Closed-form bounds for a C₁₄H₁₄ non-Kekulé diradical with one hexagon in the Hubbard model

The molecule is C₁₄H₁₄, with the SMILES [CH2]C(=C)c1cc([CH2])cc(C=CC=C)c1. Its 14 carbons, numbered in that order, have one π orbital each, and the 14 bonds are 1–2–3, 4–5–6–7, 8–9–10–11–12–13, 2–4, 4–14, 6–8 and 9–14. The Hamiltonian is H = −t Σ hᵢⱼ + U Σ nᵢ↑nᵢ↓, where hᵢⱼ = Σσ (c†ᵢσ cⱼσ + h.c.) hops along a bond. Here t = 1 and U = 1, so energies are in units of t.

We bracket E₀, the lowest energy of this finite lattice model with 14 π electrons, from the bond graph and its spectrum. Working figures are rounded, while bounds come from interval arithmetic.

Bounds are rounded outwards (lower ones down, upper ones up), and working figures to the nearest. Gaps and percentages come from the printed bounds.

The graph is bipartite, with the seven atoms 1, 3, 4, 6, 9, 11 and 13 on one sublattice and seven on the other, so by Lieb's theorem the ground state has spin 0. Its adjacency matrix A has two zero eigenvalues, and the others are ±x, where y = x² solves y⁶ − 14y⁵ + 73y⁴ − 178y³ + 206y² − 100y + 14 = 0. So x = 2.3082, 1.8216, 1.6331, 1.2982, 0.8798 and 0.4771. Dropping the repulsion gives E₀ ≥ −2Σx ≥ −16.836.

At half filling the repulsion equals 0.5Σ(nᵢ − 1)². Shared equally among each atom's bonds, it leaves 14 dimers, whose lowest states are singlets at w/2 − √(w²/4 + 4), with w the mean of 1/degree over the two ends.

degrees | bonds | w | energy ≥
1 and 2 | 1 | 3/4 | −1.6599
1 and 3 | 3 | 2/3 | −1.6943
2 and 2 | 2 | 1/2 | −1.7656
2 and 3 | 7 | 5/12 | −1.8025
3 and 3 | 1 | 1/3 | −1.8403

These add up to −24.7318, worse than dropping the repulsion. Give each atom all of its repulsion and half of each hop. Its d neighbours act as one orbital with hopping √d/2, so that star's lowest energy is 0.25 − √(0.0625 + d). With four of degree 1, six of degree 2 and four of degree 3, E₀ ≥ −4×0.7808 − 6×1.1862 − 4×1.5000 = −16.2404.

Langer and Mattis's bound splits H − 3.5 by spin, into two copies of Tσ + 0.25Σsᵢ(nᵢσ − ½), where Tσ is one spin's hopping and sᵢ = 2nᵢ,−σ − 1 = ±1 is conserved. With s the diagonal matrix of those signs, each is at least −½tr√(A² + 0.0625 − 0.25(As + sA)). Changing sign on one sublattice reverses only the last term, so by concavity it can be dropped:
E₀ ≥ 3.5 − tr√(A² + 0.0625) ≈ 3.5 − 2(2.3217 + 1.8387 + 1.6521 + 1.3221 + 0.9146 + 0.5386) − 2×0.25 = −14.1756, and the certified bound is E₀ ≥ −14.176.

For upper bounds, let the two spins fill the negative levels of −A with opposite staggered potentials ±Δ. At Δ = 0.1, with ω = √(x² + Δ²), each eigenvalue ±x contributes −x²/ω to the hopping energy and Δ/ω to the total staggered moment.

x | eigenvalues | ω | x²/ω | Δ/ω
2.3082 | 2 | 2.310 | 2.306 | 0.043
1.8216 | 2 | 1.824 | 1.819 | 0.055
1.6331 | 2 | 1.636 | 1.630 | 0.061
1.2982 | 2 | 1.302 | 1.294 | 0.077
0.8798 | 2 | 0.885 | 0.875 | 0.113
0.4771 | 2 | 0.487 | 0.467 | 0.205
0.0000 | 2 | 0.100 | 0.000 | 1.000

The hopping energy is −16.782, and the moment per atom is m = 0.2220. Each atom's double occupancy is (1 − mᵢ²)/4, and uneven moments only lower the total, so this spin-density wave's repulsion is at most 3.5(1 − m²) ≈ 3.328, and E₀ ≤ −13.453. A self-consistent unrestricted determinant reaches −13.596, with |n↑ − n↓| = 0.68 (7), 0.57 (1, 3), 0.19 (5, 8), 0.17 (14), 0.11 (2), 0.07 (6), 0.05 (4), 0.04 (9), 0.03 (11, 13), 0.02 (10) and 0.01 (12) on the atoms in brackets.

A product of singlets puts the six-electron ground state on the hexagon {4, 5, 6, 8, 9, 14} (at most −6.6011) and the two-electron one on 2–3, 10–11 and 12–13 (0.5 − √4.25 = −1.5616 each), and leaves one electron on each of atoms 1 and 7. The other five bonds average to zero, so E₀ ≤ −11.285.

With the unrestricted determinant, −14.176 ≤ E₀ ≤ −13.596, a gap of 4.3% of that state's binding energy from separate atoms. Redoing the closed-form constructions at other U gives:

U | E₀ ≥ | ≤ spin-density wave | ≤ product of singlets | gap to the best of these
0.5 | −15.423 | −15.130 | −12.571 | 1.9%
2 | −12.106 | −10.359 | −9.117 | 17%
4 | −9.175 | −6.391 | −6.153 | 44%
8 | −5.934 | −3.416 | −3.464 | 71%
16 | −3.327 | −1.739 | −1.798 | 85%